H beside a point charge of −0.25 at a separation of 3: finding a lower bound with a short, complete proof

An electron moves around two fixed point charges on the z axis: A, of charge 1, at z = −1.5, and B, of charge −0.25, at z = 1.5. Its distances are a from A and b from B. E is the ground-state energy. In atomic units, without the constant Coulomb energy between A and B,
  H = −∇²/2 + V, with V = 1/(4b) − 1/a.
A large variational calculation gives E ≈ −0.418957 (computed), and the continuum starts at 0. The task is to prove a lower bound without a basis set, and to find an upper bound.

Use the prolate spheroidal coordinates λ = (a + b)/3 and μ = (a − b)/3, and let p = λ² − μ², so that λ ≥ 1, −1 ≤ μ ≤ 1 and V = 5μ/(6p) − λ/(2p). The lowest state is unique and has no nodes, so it is a function of λ and μ. With Δ = ∇²,
  |∇λ|² = 4(λ² − 1)/(9p), |∇μ|² = 4(1 − μ²)/(9p), ∇λ·∇μ = 0, Δλ = 8λ/(9p), Δμ = −8μ/(9p).

The local energy of φ = exp(−S) is
  W = Hφ/φ = V + ΔS/2 − |∇S|²/2.
For any state ψ of this form, integration by parts gives ⟨ψ|H − W|ψ⟩ = ∫|∇ψ − ψ∇φ/φ|²/2 ≥ 0, so E ≥ inf W (Barta's inequality). Here S must be finite inside the region. It may have cusps, but no kink across a surface, which would add a delta function to W. To be checked by hand, the proof must be short, so allow at most 20 terms in the numerator of W minus a constant, as one fraction in λ and μ. Limits are for ε → 0⁺. Proved bounds are rounded outwards, the window comes from the printed bounds, and its percentage is rounded up.

A beam search adds simple terms to S one at a time, within that limit, with constants sized from the variational calculation. At each step it keeps up to three forms of S, judged by their gap to the computed E and the length of the numerator, and in all it tries about 130. The steps below retrace the winning form, and show in hindsight that all but the last fall short of the final bound. Each new term is compared with others that are picked afterwards, from those that do clearly worse, or from the best few of those that are too long for the search.

Start with S = αλ + βμ, for which
  W = −2α²(λ² − 1)/(9p) − 2β²(1 − μ²)/(9p) + (8α − 9)λ/(18p) + (15 − 8β)μ/(18p).
A search over simple configurations finds a few that bound inf W from above.
  At λ = 1, μ = ε − 1 (at A), εW tends to C₁ = 2α/9 + 2β/9 − 2/3, which must not be negative.
  At λ = 1/ε + 1, μ = −1 (far away, on the axis, on the side of A), W tends to W₁ = −2α²/9.
  At λ = 1, μ = −0.5 (between A and B, 0.75 from A), W is W₂ = −2β²/9 + 16α/27 + 8β/27 − 11/9.
So inf W ≤ 3W₁/5 + 2W₂/5 + 2C₁/3 = −2α²/15 − 4β²/45 + 52α/135 + 4β/15 − 14/15 = −553/1215 − 2(9α − 13)²/1215 − (2β − 3)²/45. Whatever the coefficients, that is at most −0.455.

Some candidates for a term γf, with all the coefficients optimized (computed):
  f | terms in the numerator | best γ | inf W
  μ²/(3 + λ) | 24 | 0.12 | −0.457
  ln(λ² + μ²) | 19 | 0.059 | −0.431
  ln(1 + λ² − μ²) | 22 | 0.068 | −0.440
  ln(1 + λ) | 8 | 0.18 | −0.426
The winning form has f = ln(1 + λ), for which Δf = 4/(9(λ² − μ²)), so that S = αλ + βμ + γ ln(1 + λ) and
  W = −2β²(1 − μ²)/(9p) + (8α − 9)λ/(18p) + (15 − 8β)μ/(18p) + 4γλ/(9p(1 + λ)) − 2γ(λ² − 1)/(9p(1 + λ)²) − 2(α + γ/(1 + λ))²(λ² − 1)/(9p).
A search over simple configurations finds a few that bound inf W from above.
  At λ = 1.25, μ = −0.75 (0.75 from A), W is W₁ = −α²/8 − αγ/9 − 7β²/72 − 2γ²/81 + 5α/9 + β/3 + 2γ/9 − 5/4.
  At λ = 2.5, μ = −1/3 (3.3 from A), W is W₂ = −42α²/221 − 24αγ/221 − 64β²/1989 − 24γ²/1547 + 40α/221 + 16β/663 + 8γ/221 − 55/221.
So inf W ≤ 5W₁/8 + 3W₂/8 = −2113α²/14144 − 1753αγ/15912 − 9271β²/127296 − 10651γ²/501228 + 6605α/15912 + 1153β/5304 + 1213γ/7956 − 6185/7072, which is concave. Whatever the coefficients, that is at most −0.4239.

Some candidates for a term δf, with all the coefficients optimized (computed):
  f | terms in the numerator | best δ | inf W
  μ⁴/λ² | 25 | 0.0038 | −0.4250
  ln(2 − μ) | 16 | −0.66 | −0.4196
  ln(2 + λ + μ) | 20 | −0.091 | −0.4253
  ln(3 + λ²) | 20 | 0.0018 | −0.4259
  ln(λ² + μ²) | 28 | 0.0072 | −0.4258
The winning form has f = ln(2 − μ), for which Δf = (8μ/(2 − μ) − 4(1 − μ²)/(2 − μ)²)/(9p), so that S = αλ + βμ + γ ln(1 + λ) + δ ln(2 − μ).
The optimum has α ≈ 1.37, β ≈ 1.32, γ ≈ 0.177 and δ ≈ −0.662, and gives inf W ≈ −0.41956. To leave room to round the coefficients, aim for E ≥ −0.4196. No short proof of that is found, nor of E ≥ −0.4198, so settle for E ≥ −0.42.

Round the coefficients to fractions one at a time, optimizing the rest again. Repeat with larger denominators, and keep the shortest proof found. With S = 1.374λ + 1.316μ + 0.178 ln(1 + λ) − 0.664 ln(2 − μ),
  p(V + 0.42) = 21λ²/50 − λ/2 + 5μ/6 − 21μ²/50
  pΔS/2 = 229λ/375 + 89λ/(1125(1 + λ)) − 89(λ² − 1)/(2250(1 + λ)²) − 658μ/1125 − 332μ/(1125(2 − μ)) + 166(1 − μ²)/(1125(2 − μ)²)
  p|∇S|²/2 = 2(687/500 + 89/(500(1 + λ)))²(λ² − 1)/9 + 2(1 − μ²)(329/250 + 83/(125(2 − μ)))²/9
The variables separate, as p(W + 0.42) = F + G with
  F = 83λ/750 + 21λ²/50 + 89λ/(1125(1 + λ)) − 89(λ² − 1)/(2250(1 + λ)²) − 2(687/500 + 89/(500(1 + λ)))²(λ² − 1)/9
  G = 559μ/2250 − 21μ²/50 − 332μ/(1125(2 − μ)) + 166(1 − μ²)/(1125(2 − μ)²) − 2(1 − μ²)(329/250 + 83/(125(2 − μ)))²/9
Numerically, F is lowest near λ = 1.15, at 0.57018, and G near μ = −1.00, at −0.57007. As p > 0, it is enough to prove F ≥ 0.5701 and G ≥ −0.5701.
Clearing the denominators of F,
  N = 2250000(1 + λ)(F − 0.5701) = 10627 − 16629λ + 5490λ² + 1062λ³
Put λ = 1 + w, with w ≥ 0. Then
  N = 550 − 2463w + 8676w² + 1062w³
Rounding each coefficient down gives N ≥ 500Q, where
  Q = 1 − 6w + 16w² + 2w³
    Its terms come closest to cancelling near w = 0.24, so try simple squares, including some that are small there, and choose among them by linear programming:
    = (1 − 4w)² + 2w + 2w³
Clearing the denominators of G,
  M = 2250000(2 − μ)²(0.5701 + G) = 31092 + 114636μ + 164605μ² + 1464μ³ − 79072μ⁴
Put μ = 1 − 2v, with 0 ≤ v ≤ 1. Then
  M = 232725 − 263900v − 1221740v² + 2518592v³ − 1265152v⁴ = 40000(1 − v²)(2 − 3v)² + 70000(1 − 2v²)²(1 − v) + 2(1 − v²)(544 + 9250v² + 6019v³) + 6(1 − v)⁴(250 + 48673v) + 137 + 62v + 326v³
In the final forms, every term is a product of squares and of factors that are nonnegative in the allowed ranges, so W ≥ −0.42 everywhere, and E ≥ −0.42.

For an upper bound, try ψ = P exp(−S), with S = αλ and P a polynomial. With the parameters optimized (computed), a constant polynomial gives −0.19498. Add up to three more terms, one at a time, for as long as each closes at least 5% of the gap to the computed E and leaves the working short.
For the first of them, 10 candidates are tried. The best, and a few of those that do clearly worse, would give:
  λμ²: −0.19586
  μ: −0.36394
  μ⁴: −0.19582
  λ²: −0.19502
Keep μ.
The other nine are tried for the next term, and are listed in the same way:
  λ²μ²: −0.39067
  μ²: −0.41254
  λ³: −0.36394
Keep μ².
The other eight are tried for the next term, and are listed in the same way:
  λμ: −0.41254
  λ²μ²: −0.41254
  λ²: −0.41254
  μ³: −0.41859
  λ: −0.41254
Keep μ³.

Take S = 10λ/7 and P = 10 − 17μ + 15μ² − 7μ³. By the variational principle E ≤ ⟨WP² + |∇P|²/2⟩/⟨P²⟩, where ⟨X⟩ is the mean of X with weight exp(−2S). Here
  W = V + ΔS/2 − |∇S|²/2 = (400 + 119λ + 735μ − 400λ²)/(882p)
  P² = 100 − 340μ + 589μ² − 650μ³ + 463μ⁴ − 210μ⁵ + 49μ⁶
  |∇P|²/2 = 2(289 − 1020μ + 1325μ² − 240μ³ − 1173μ⁴ + 1260μ⁵ − 441μ⁶)/(9p)
The volume element is proportional to λ² − μ², with μ from −1 to 1 and λ from 1 to ∞. Every integrand is then a polynomial times exp(−kλ), and the integrals Aₙ of λⁿ exp(−kλ) obey Aₙ = A₀ + nAₙ₋₁/k.
With the exact means, ⟨P²⟩ ≈ 339.630 and ⟨WP² + |∇P|²/2⟩ ≈ −142.157, which proves E ≤ −0.41856.

Together, −0.42 ≤ E ≤ −0.41856, a window of 0.00144. The continuum starts at 0, so the state is bound, and the window is at most 0.35% of its binding energy.